The monomer–dimer gas on a three-dimensional net with coordination 3, 4 and 6

The infinite net has sites A, B, C and D in each cell (r₁,r₂,r₃). The bonds are A–B, A–C, A–C(0,0,−1), B–B(1,0,0), B–C(0,−1,0), B–D, B–D(0,0,−1), C–D and their translates, where a bare letter means cell 0. Dimers cover bonds, no two sharing a site, with activity z = 1/2. Bound the pressure p = lim (ln Z)/N per site.

Bounds are rounded outwards (lower ones down, upper ones up). Gaps and percentages come from the printed numbers.

By Heilmann–Lieb the matching polynomial's roots are real, with squares x ≤ 4(6 − 1) = 20. So p is the mean of g(x) = ½ ln(1 + (1/2)x), whose derivatives alternate in sign. By Godsil, ⟨xᵏ⟩ counts closed walks of length 2k on the tree of self-avoiding paths.

From A, the paths of 1, 2, … steps number 3, 11, 35, 114, 370, and the closed walks of 2, 4, … steps 3, 3² + 5 + 2×3 = 20, 3³ + 2×3×11 + 5² + 2×3² + 35 = 171, then 1671 and 17716.
From B, the paths of 1, 2, … steps number 6, 19, 56, 176, 554, and the closed walks of 2, 4, … steps 6, 6² + 3×2 + 2×5 + 3 = 55, 6³ + 2×6×19 + 3×2² + 2×5² + 3² + 56 = 571, then 6304 and 72289.
From C, the paths of 1, 2, … steps number 4, 11, 42, 132, 398, and the closed walks of 2, 4, … steps 4, 4² + 3×2 + 5 = 27, 4³ + 2×4×11 + 3×2² + 5² + 42 = 231, then 2262 and 24053.
From D, the paths of 1, 2, … steps number 3, 13, 43, 124, 398, and the closed walks of 2, 4, … steps 3, 3² + 2×5 + 3 = 22, 3³ + 2×3×13 + 2×5² + 3² + 43 = 207, then 2175 and 24278.
With two rings of 4 bonds per cell, the mean first departs from that on the tree of all non-reversing paths at k = 4: 3107 − 8×2/4 = 3103.

For k = 0, 1, …, the moments mₖ = ⟨xᵏ⟩ begin 1, 4, 31, 295, 3103, 34584, 400009, 4746648. The means of (20 − x)xᵏ begin 16, 49, 325, 2797, 27476, 291671.

A Gauss, Radau or Lobatto rule replaces the spectrum by a few weighted nodes with the same moments up to order K, fixing none, one or both ends of x's range as nodes. The others are the roots of a polynomial that is orthogonal under the weight which vanishes at those ends. The rule integrates a Hermite interpolant of g, whose remainder has one sign, so rules with a node at 0 give lower bounds and the others upper bounds.
K = 1: Lobatto gives (4/5) g(0) + (1/5) g(20), so p ≥ 0.239.
   Gauss gives g(4), so p ≤ 0.550.
K = 2: Radau gives (15/31) g(0) + (16/31) g(31/4), so p ≥ 0.408.
   Radau gives (256/271) g(49/16) + (15/271) g(20) ≈ 0.4387 + 0.0664, so p ≤ 0.506.
K = 3: Lobatto gives 0.4306 g(0) + 0.5527 g(325/49) + 0.01672 g(20) ≈ 0 + 0.404 + 0.020, so p ≥ 0.424.
   Gauss, from the roots of 5x² − 57x + 73, gives 0.7010 g((57 − √1789)/10) + 0.2990 g((57 + √1789)/10) ≈ 0.1932 + 0.2670, so p ≤ 0.461.
K = 4: Radau, from the roots of 73x² − 1089x + 3056, gives (963/3056) g(0) + 0.4918 g(3.748) + 0.1931 g(11.17) ≈ 0 + 0.2596 + 0.1820, so p ≥ 0.441.
   Radau, from the roots of 311x² − 3203x + 3492, gives 0.65403 g(1.239) + 0.34094 g(9.060) + 0.0050288 g(20) ≈ 0.158 + 0.292 + 0.006, so p ≤ 0.456.
K = 5: Lobatto, from the roots of 31428x² − 437299x + 1106491, gives 0.2933 g(0) + 0.4814 g(3.325) + 0.223892 g(10.5896) + 0.001429 g(20) ≈ 0 + 0.2357 + 0.2059 + 0.0017, so p ≥ 0.4433.
   Gauss, from the roots of 963x³ − 17584x² + 77001x − 46985, gives 0.51055 g(0.72566) + 0.35134 g(5.6647) + 0.13811 g(11.869) ≈ 0.07902 + 0.23601 + 0.13373, so p ≤ 0.4488.
K = 6: Radau, from the roots of 140955x³ − 3064347x² + 18588836x − 27413729, gives 0.2361 g(0) + 0.40758 g(2.179) + 0.25197 g(7.250) + 0.10438 g(12.31) ≈ 0 + 0.1502 + 0.1929 + 0.1027, so p ≥ 0.4458.
   Radau, from the roots of 6490305x³ − 112240593x² + 454388504x − 246264191, gives 0.4823 g(0.6391) + 0.3574 g(5.169) + 0.1599 g(11.49) + 0.0004078 g(20) ≈ 0.0669 + 0.2281 + 0.1526 + 0.0005, so p ≤ 0.4481.

Gaps are relative to the last row's midpoint, p ≈ 0.447, and some odd K are skipped.
K | p ≥ | p ≤ | gap/p
6 | 0.4458 | 0.4481 | 0.51%
7 | 0.44612 | 0.44706 | 0.21%
8 | 0.44653 | 0.44694 | 0.092%
10 | 0.446664 | 0.446737 | 0.016%
12 | 0.446687 | 0.446702 | 0.0034%
14 | 0.4466924 | 0.4466952 | 0.00063%
These rules and 14 exact moments took 3 s. The Mayer series begins 1 − 31/16 + 295/48 − 3103/128 ≈ −19.03, with growing terms. Over a range of z, K = 8 gives:
z | p ≥ | p ≤
1/8 | 0.179003 | 0.179005
1/4 | 0.292352 | 0.292382
1/2 | 0.44653 | 0.44694
1 | 0.6397 | 0.6425
2 | 0.865 | 0.877
5 | 1.197 | 1.239

The covered share of the sites is ρ = ⟨zx/(1 + zx)⟩. Its derivatives in x alternate too, and the rules without the top node are Padé approximants. These are the first few.
ρ ≤ 4z/(1 + 4z) ≤ 0.6667
ρ ≥ 16z/(4 + 31z) ≥ 0.4102
ρ ≤ (20z + 73z²)/(5 + 57z + 73z²) ≤ 0.5459
ρ ≥ (292z + 2093z²)/(73 + 1089z + 3056z²) ≥ 0.4844
ρ ≤ (3852z + 40483z² + 46985z³)/(963 + 17584z + 77001z² + 46985z³) ≤ 0.5138
K = 14 gives 0.504356 ≤ ρ ≤ 0.504386. The Bethe approximation, which ignores rings, gives p ≈ 0.44634, and that lies 0.079% of p below the lower bound.